Five protons and five neutrons in the 0g9/2 shell with pairing and a hexadecapole force: bounds on the lowest I = 18, T = 0 level

Five protons and five neutrons occupy one j = 9/2 orbit, a finite basis of 20 states, as in the simplest model of ⁹⁰Rh on a ⁸⁰Zr core. In MeV,
H = −5 n₀ − 0.6 n₁ − 0.02 n₂ + 0.4 n₃ + 0.41 n₄ + 0.02 n₅ − 0.38 n₆ − 0.26 n₇ + 0.43 n₈ − 0.13 n₉,
where n_J counts the pairs of angular momentum J = 0, …, 9 (isospin 1 for even J, 0 for odd). The pair energies are those of a hexadecapole–hexadecapole attraction, rounded, with a further 4 MeV of attraction for J = 0. Bound E, the lowest of the twelve levels with total spin I = 18 and isospin T = 0.

Bounds are rounded outwards (lower ones down, upper ones up), and the certificate's collected terms down. Gaps and percentages come from the printed numbers.

⟨H⟩ depends only on the mean n_J ≥ 0, so minimizing it under any conditions that every state obeys bounds E from below. There are 10·9/2 = 45 pairs, so E ≥ 45·(−5) = −225. Written as a sum over pairs, T² fixes Y = n₀ + n₂ + n₄ + n₆ + n₈ at T(T + 1)/2 + 3·10·8/8 = 30. Likewise I² fixes X = 2 n₁ + 6 n₂ + 12 n₃ + 20 n₄ + 30 n₅ + 42 n₆ + 56 n₇ + 72 n₈ + 90 n₉ at I(I + 1) + 10·8·j(j + 1) = 342 + 1980 = 2322. These sum rules give −78.65, at n₀ = 33/2, n₈ = 27/2 and n₉ = 15.

The square of the rank-k multipole operator (k = 2, …, 9) can't be negative. Recoupled into pairs, it is G_k = 10 + 2 Σ R_k(J) n_J ≥ 0, with R_k(J) = −10(−1)^J{9/2 9/2 J; 9/2 9/2 k} (a 6j symbol). The isovector one (k ≥ 1) is G′_k = 30 + 2 (Σ_(J even) − 3 Σ_(J odd)) R_k(J) n_J ≥ 0. The SO(5) quasi-spin Casimir gives n₀ = [(10 − v)(16 − v)/4 + t(t + 1)]/10 at seniority v and reduced isospin t. State counting allows (v, t) = (6, 0), (8, 1) and (10, 0), with n₀ = 1, 3/5 and 0, so n₀ ≤ 1.

Of these 18 inequalities the minimum violates ten. Each step imposes the violated one that raises the bound most. Only the closest runners-up are named, and bounds come from the unrounded minima.
1. Imposing n₀ ≤ 1 gives E ≥ −19.29, at n₀ = 1, n₁ = 123/44, n₆ = 29 and n₉ = 537/44. In its place, G₅ (which was −28) would give −32.98, G₇ (which was −24) would give −40.71 and G₉ (which was −23) would give −43.88.
2. G₆ = 10 + (858 n₀ + 130 n₁ − 416 n₂ − 160 n₃ + 328 n₄ + 104 n₅ − 365 n₆ + 247 n₇ − 75 n₈ + 9 n₉)/429 is −11.6 there. Imposing G₆ ≥ 0 gives E ≥ −13.94, at n₀ = 1, n₆ = 546/25, n₇ ≈ 13.55, n₈ = 179/25 and n₉ = 123/85. In its place, G′₁ (which was −25) would give −15.99, G₇ (which was −7.9) would give −16.25 and G′₂ (which was −51) would give −18.86.
3. G₇ = 10 − (43758 n₀ − 5746 n₁ − 21216 n₂ + 11424 n₃ + 11288 n₄ − 19176 n₅ + 12597 n₆ − 4603 n₇ + 927 n₈ − 81 n₉)/21879 is −2.02 there. Imposing G₇ ≥ 0 gives E ≥ −12.88, at n₀ = 1, n₂ ≈ 1.15, n₆ ≈ 20.00, n₇ ≈ 12.95, n₈ ≈ 7.86 and n₉ ≈ 2.05. In its place, G₂ (which was −23) would give −13.14.
4. G₂ = 10 + (66 n₀ + 58 n₁ + 43 n₂ + 23 n₃ + n₄ − 19 n₅ − 32 n₆ − 32 n₇ − 12 n₈ + 36 n₉)/33 is −19.1 there. Imposing G₂ ≥ 0 gives E ≥ −11.26, at n₀ = 1, n₁ ≈ 4.81, n₄ ≈ 0.0705, n₆ ≈ 17.08, n₇ ≈ 5.19, n₈ = 154/13 and n₉ ≈ 5.00. In its place, G′₆ (which was −10) would give −11.51.
5. G′₂ = 30 + (66 n₀ − 174 n₁ + 43 n₂ − 69 n₃ + n₄ + 57 n₅ − 32 n₆ + 96 n₇ − 12 n₈ − 108 n₉)/33 is −15.5 there. Imposing G′₂ ≥ 0 gives E ≥ −11.01, at n₀ = 1, n₁ ≈ 1.60, n₂ ≈ 1.89, n₄ ≈ 2.37, n₆ ≈ 17.40, n₇ ≈ 6.03, n₈ ≈ 7.33 and n₉ ≈ 7.37. In its place, G₃ (which was −4.2) would give −11.16.
6. G′₁ = 30 − (198 n₀ − 570 n₁ + 174 n₂ − 450 n₃ + 118 n₄ − 234 n₅ + 30 n₆ + 78 n₇ − 90 n₈ + 486 n₉)/99 is −8.5 there. Imposing G′₁ ≥ 0 gives E ≥ −10.83, at n₀ = 1, n₁ ≈ 2.13, n₂ ≈ 1.86, n₄ ≈ 1.70, n₆ ≈ 16.88, n₇ ≈ 6.20, n₈ ≈ 8.56 and n₉ ≈ 6.67.
Now all 18 hold, and G₇ is no longer tight. For a certificate, subtract the conditions with rounded multipliers, collect terms, and give all 45 pairs the lowest coefficient:
H ≥ H − 6.3995 (1 − n₀) − 0.41775 G₆ − 0.27522 G₂ − 0.072379 G′₂ − 0.021315 G′₁ − 0.88221 (Y − 30) − 0.0097035 (X − 2322)
≥ 32.8578 − 0.9708 n₀ − 0.9709 n₁ − 0.9709 n₂ + 0.3019 n₃ − 0.9709 n₄ − 0.3894 n₅ − 0.9709 n₆ − 0.9709 n₇ − 0.9709 n₈ − 0.9709 n₉
≥ 32.8578 − 45·0.9709 ≥ −10.84. The unrounded certificate, which isn't printed, proves the stronger −10.83.
Leaving out one group at a time, the linear program falls to −19.67 without seniority, to −13.07 without the even-rank G_k and to −11.16 without the G′_k, and can spare the odd-rank G_k.

Trial states in this sector bound E from above. One of greatest G₂, with n_J ≈ 0.64, 0.61, 2.80, 1.44, 5.84, 2.38, 7.68, 3.37, 13.04, 7.20, gives E ≤ 0.29. The best I = 18, T = 0 vector in 98 determinants (40 ms), with n_J ≈ 0.99, 0.53, 2.65, 1.34, 4.02, 2.41, 9.42, 4.53, 12.91, 6.19, gives E ≤ −3.11. The best vector's excess of 7.73 MeV over −10.84 comes from the certificate's terms (multiplier times value in the unrounded state), led by 0.41775·5.20 for G₆ (28%), 1.2728·1.34 for n₃ (22%), 0.5815·2.41 for n₅ (18%), 0.27522·4.58 for G₂ (16%) and 0.072379·13.2 for G′₂ (12%).

For O of the form a†a†a† (T1) or a†a†a (T2), the three-body terms of O†O + OO† ≥ 0 cancel, which leaves 49 matrix conditions on the n_J, of size ≤ 10. Step 6 violates 29, above all T1 at rank 1/2 and isospin 1/2. That one implies −11 n₀ − 11 n₁ − 11 n₂ − 11 n₃ + 45 n₄ + 126 n₅ − 11 n₆ − 11 n₇ − 11 n₈ − 11 n₉ ≥ 0, where step 6 has −400, and this cut alone gives −9.27. With all 49, a minimum (uncertified) has n_J ≈ 1.00, 0.86, 2.19, 0.72, 3.48, 2.25, 12.41, 4.45, 10.92, 6.72.
conditions | E ≥ | gap | time
sum rules | −78.65 | 1391% | <1 ms
linear program | −10.83 | 142% | 2 ms
+ T1 | −6.44 | 61% | 20 ms
+ T2 | −5.85 | 50% | 90 ms
Gaps to the upper bound are shares of the 5.43 MeV spread of the pair energies. So −5.85 ≤ E ≤ −3.11 MeV, with the lower bound from the T2 row, whose own certificate isn't printed.

Nearby spins have these numbers of levels, two lower bounds and upper bound.
I | levels | linear program | + T1, T2 | E ≤
14 | 39 | −17.72 | −11.89 | −7.64
15 | 36 | −17.50 | −11.34 | −7.57
16 | 24 | −15.04 | −9.44 | −5.50
17 | 22 | −14.76 | −8.86 | −6.30
18 | 12 | −10.83 | −5.85 | −3.11
19 | 11 | −10.46 | −5.31 | −3.12
20 | 6 | −7.52 | −2.87 | −0.39
21 | 5 | −9.67 | −3.87 | −1.79
A further trial vector, of unrestricted spin, puts the lowest T = 0 level at or below −13.08. Run on all 25 possible spins, listed or not, the linear program leaves 1 ≤ I ≤ 17 for it, the least bound among the rest being −11.54 at I = 0. Adding T1 and T2 leaves 1 ≤ I ≤ 11, the least bound among the rest being −12.80 at I = 12.